The magnetization curve of a spin-½ Heisenberg strip with three sites, one square and five hexagons per cell

Each cell n ∈ ℤ has spins aₙ, bₙ and cₙ of length ½ (ħ = 1), and

H = H₀ − h Sᶻ_total, with H₀ = Σₙ [aₙ·bₙ + aₙ·aₙ₊₁ + bₙ·bₙ₊₁ + bₙ·cₙ₊₁ + cₙ·aₙ₊₂].

Bound M, the ground state's Sᶻ per cell, for h ≥ 0.

Bounds on energies, M and h are rounded outwards (lower ones down, upper ones up). Widths come from the printed bounds.

Let e(h) be the ground-state energy per cell. At h = 2.4, the translates of

K = a₂·b₂ + a₂·a₃ + b₁·b₂ + b₁·c₂ + c₁·a₃ − aᶻ₂ − 1.4 aᶻ₃ − 1.5 bᶻ₁ − 0.9 bᶻ₂ − 1.2 cᶻ₁ − 1.2 cᶻ₂

add up to H. The lowest sectors of K begin at −2.528 for total Sᶻ = 0 (20 states), −3.141 for 1 (15), −3.136 for 2 (6) and −2.35 for 3 (1). So e(2.4) ≥ −3.141.

Below, L ≤ e comes in the same way from clusters of up to ten spins, with the best added operator that cancels between translates. These are separate certificates, which are not printed, and L(2.4) = −2.886 improves on the bound from K. A matrix-product state with ⟨H₀⟩ ≤ ε and magnetization m (both rounded safely) gives e ≤ U = ε − hm, rounded up. Reversing all spins shows that M ≥ 0 for h > 0. A ground state at h is a trial state at h′, so (h′ − h)M ≤ U(h) − L(h′), and the best h′ on each side gives the last column. A cluster certificate proves M = 1.5 for h > 3.687.

h | ε | m | U | L | proved M
0 | −1.7418 | 0 | −1.7418 | −1.847 | within ±0.23
0.3 | −1.7277 | 0.0862 | −1.7535 | −1.849 | 0 to 0.35
0.6 | −1.6714 | 0.2103 | −1.7975 | −1.878 | 0 to 0.47
0.9 | −1.5726 | 0.3421 | −1.8804 | −1.958 | 0.05 to 0.60
1.2 | −1.4426 | 0.4662 | −2.002 | −2.079 | 0.20 to 0.71
1.5 | −1.2942 | 0.5762 | −2.1585 | −2.235 | 0.33 to 0.81
1.8 | −1.1214 | 0.681 | −2.3472 | −2.427 | 0.44 to 0.90
2.1 | −0.9204 | 0.7841 | −2.567 | −2.641 | 0.55 to 0.99
2.4 | −0.6855 | 0.8885 | −2.8179 | −2.886 | 0.65 to 1.07
2.7 | −0.4134 | 0.9951 | −3.1001 | −3.163 | 0.76 to 1.19
3 | −0.0969 | 1.1062 | −3.4155 | −3.457 | 0.88 to 1.27
3.3 | 0.2921 | 1.2295 | −3.7652 | −3.813 | 1.02 to 1.37
3.6 | 0.8384 | 1.3874 | −4.1562 | −4.175 | 1.16 to 1.48
3.9 | 1.25 | 1.5 | −4.6 | −4.6 | 1.5

The trial magnetization rises at every step of this grid until it saturates.

At h = 1.8, the rows 1.2 and 2.4 give (−2.079 + 2.3472)/0.6 ≤ M ≤ (−2.3472 + 2.886)/0.6. That interval depends on the cluster (a run of sites in the order a₁, b₁, c₁, a₂, …) as follows. The row b₁…a₃ beats the −3.141 of K on the same cluster, because K has only simple weights and no other added operator.

best of up to three clusters of each length, by the sum of both L | L(1.2) | L(2.4) | M(1.8) | width, as a part of saturation | time
b₁…a₃ | −2.504 | −3.109 | 0 to 1.27 | 85% | 0.2 s
a₁…a₃ | −2.288 | −2.976 | 0.09 to 1.05 | 64% | 0.3 s
b₁…c₃ | −2.196 | −2.953 | 0.25 to 1.01 | 51% | 0.5 s
b₁…a₄ | −2.115 | −2.931 | 0.38 to 0.98 | 40% | 2 s
first table (up to 10 spins) | −2.079 | −2.886 | 0.44 to 0.90 | 31% | 10 s

The rounded table can't prove an exactly flat plateau, but it limits how wide one can be. A state of magnetization M has ⟨H₀⟩ ≥ L + hM for every row of the first table. To be a ground state it must lie at or below every trial energy, which is possible only between the fields listed here for chosen values of M.

M | ⟨H₀⟩ ≥ | lowest h | highest h
0 | −1.847 | 0 | (−1.5726 + 1.847)/0.3421 ≤ 0.81
1/2 | −1.479 | (−1.479 + 1.6714)/(0.5 − 0.2103) ≥ 0.66 | (−0.9204 + 1.479)/(0.7841 − 0.5) ≤ 1.97
1 | −0.457 | (−0.457 + 0.9204)/(1 − 0.7841) ≥ 2.14 | (0.2921 + 0.457)/(1.2295 − 1) ≤ 3.27